Lower bounds from spin-reflection positivity for tetravinylethylene in the Pariser–Parr–Pople model

The molecule is C₁₀H₁₂, with the SMILES C=CC(C=C)=C(C=C)C=C. Its 10 carbons, numbered in that order, have one π orbital each, and the nine bonds are 1–2–3–4–5, 6–7–8, 9–10, 3–6 and 6–9. The Hamiltonian is H = −Σ tᵢⱼhᵢⱼ + U Σ nᵢ↑nᵢ↓ + Σ Vᵢⱼ(nᵢ − 1)(nⱼ − 1), where hᵢⱼ = Σσ (c†ᵢσ cⱼσ + h.c.) hops along a bond. The hopping tᵢⱼ is 2.2 eV on 2–3, 3–4, 6–7 and 6–9, and 2.6 eV on the other bonds, with U = 8 eV. The geometry is idealized as flat, with bonds of 1.4 Å and 120° angles; 1–2–3–6, 6–3–4–5, 2–3–6–7, 3–6–7–8 and 3–6–9–10 are trans. The last sum has each pair of atoms once. At r Å apart, Vᵢⱼ is the screened form U/(2√(1 + 0.6117r²)) rounded to 0.01 eV, which at the shortest distances gives 2.70 eV at 1.40 Å, 1.87 eV at 2.42 Å and 1.66 eV at 2.80 Å.

E(M) is the lowest energy of this finite lattice model with 10 π electrons and Sᶻ = M, that is, with total spin at least M. We certify these energies and the spin gap.

Bounds are rounded outwards (lower ones down, upper ones up), unless marked ≈. Differences and percentages come from the printed numbers, and errors marked < are rounded up.

Atoms 1, 3, 5, 7 and 9 form one sublattice, against five in the other, and we start from half the difference, M = 0. Exchange particles and holes for the down spins, with a sign on one sublattice. A state becomes a 252×252 matrix W, indexed by the occupations a of five up electrons and b of five down holes. H acts as L(W) = TW + WT + D∘W, where T is the spinless hopping, ∘ multiplies entries, and D(a, b) = ½Σᵢⱼ Vᵢⱼ(aᵢ − bᵢ)(aⱼ − bⱼ) with Vᵢᵢ = 8 eV. Moving one electron from atom 1 to 2 costs D = 8 − 2.7 = 5.3 eV. The matrix V has no eigenvalue below 4.62 eV, so the cross term −a·Vb is minus a Gram matrix.

Replacing a Hermitian W by |W| can't raise that term and changes no other, so some lowest state has W₀ ⪰ 0 (Lieb). If W ≻ 0 and L(W) ⪰ eW, then E(0) tr(W₀W) = tr(W₀L(W)) ≥ e tr(W₀W). This matrix form of Barta's bound needs only 252×252 factorizations for 63,504 amplitudes. The Hückel levels are ±5.135, ±3.510, ±2.600 (twice) and ±0.975 eV. W = 1 has L(W) = 2T, so the lowest five give e ≈ 2×(−14.820) = −29.640 eV. The best determinant found gives −16.38867 eV and a converged Lanczos vector −18.77353 eV. Errors below are measured from the latter, as shares of the correlation energy between the two, 2.38486 eV.

The matrix exp(−βT) is a projected spin-density-wave state, and multiplying its entries by exp(−gD), a Jastrow factor, keeps it positive (β and g are in 1/eV). With tr W² = 1 and δ = 10⁻⁷ added to the diagonal, the largest e and the Rayleigh quotient bracket E(0) (a dash is below −100):

β | g = 0 | g = 0.02 | g = 0.05 | g = 0.07 | g = 0.1
0.2 | [−20.8, −14.6] | [−21.3, −14.1] | [−22.1, −13.0] | [−22.6, −12.2] | [−23.3, −11.0]
0.4 | [–, −17.1] | [−49, −17.4] | [−19.56, −17.4] | [−20.0, −17.0] | [−20.8, −16.2]
0.5 | [–, −17.1] | [−79, −17.7] | [−25.6, −18.06] | [−19.44, −17.97] | [−20.3, −17.4]
1 | [–, −16.3] | [–, −17.3] | [−51, −18.28] | [−32, −18.58] | [−26.9, −18.54]
2 | [–, −16.0] | [–, −17.0] | [−85, −18.09] | [−67, −18.44] | [−52, −18.49]
5 | [–, −15.9] | [–, −17.0] | [–, −18.05] | [–, −18.41] | [–, −18.47]

The best lower bound here, at β = 0.5 and g = 0.07, errs by 28%, and the best upper bound, at β = 1 and g = 0.07, by 8.1%. The latter state's own lower bound is worse than that of W = 1. Lanczos vectors grown from W = 1 needn't be positive, so δ is tuned for their lower bounds.

steps | least eigenvalue of W | δ | E(0) ≥ | error | E(0) ≤ | error
4 | −0.04 | 0.1 | −22.43 | 153% | −15.132 | 153%
8 | −0.02 | 0.1 | −20.63 | 78% | −18.541 | 9.8%
12 | −9×10⁻⁴ | 0.01 | −20.65 | 79% | −18.7682 | 0.22%
16 | −10⁻⁴ | 0.001 | −19.11 | 14% | −18.77340 | 0.0055%
24 | −2×10⁻⁶ | 3×10⁻⁵ | −18.7818 | 0.35% | −18.77353 | <0.0005%

After 57 Lanczos steps, W's eigenvalues begin 0.871, 0.271, 0.196, 0.194 and 0.193. With δ = 10⁻⁷ it proves −18.77355 ≤ E(0) ≤ −18.77353 eV, in 0.3 s. Other sectors go the same way.

M | size of W | free electrons | E(M) ≥ | E(M) ≤ | E(M) − E(M − 1)
0 | 252 | −29.640 | −18.7736 | −18.7735 | –
1 | 210 | −27.690 | −17.3119 | −17.3118 | [1.4616, 1.4618]
2 | 120 | −22.490 | −14.0340 | −14.0339 | [3.2778, 3.2780]
3 | 45 | −17.290 | −10.5883 | −10.5882 | [3.4456, 3.4458]
4 | 10 | −10.270 | −6.4018 | −6.4017 | [4.1864, 4.1866]
5 | 1 | 0.000 | 0.0000 | 0.0000 | [6.4017, 6.4018]

So the ground state is a singlet, and the lowest state of higher spin is 1.4616 to 1.4618 eV above it, against 1.950 eV for free electrons.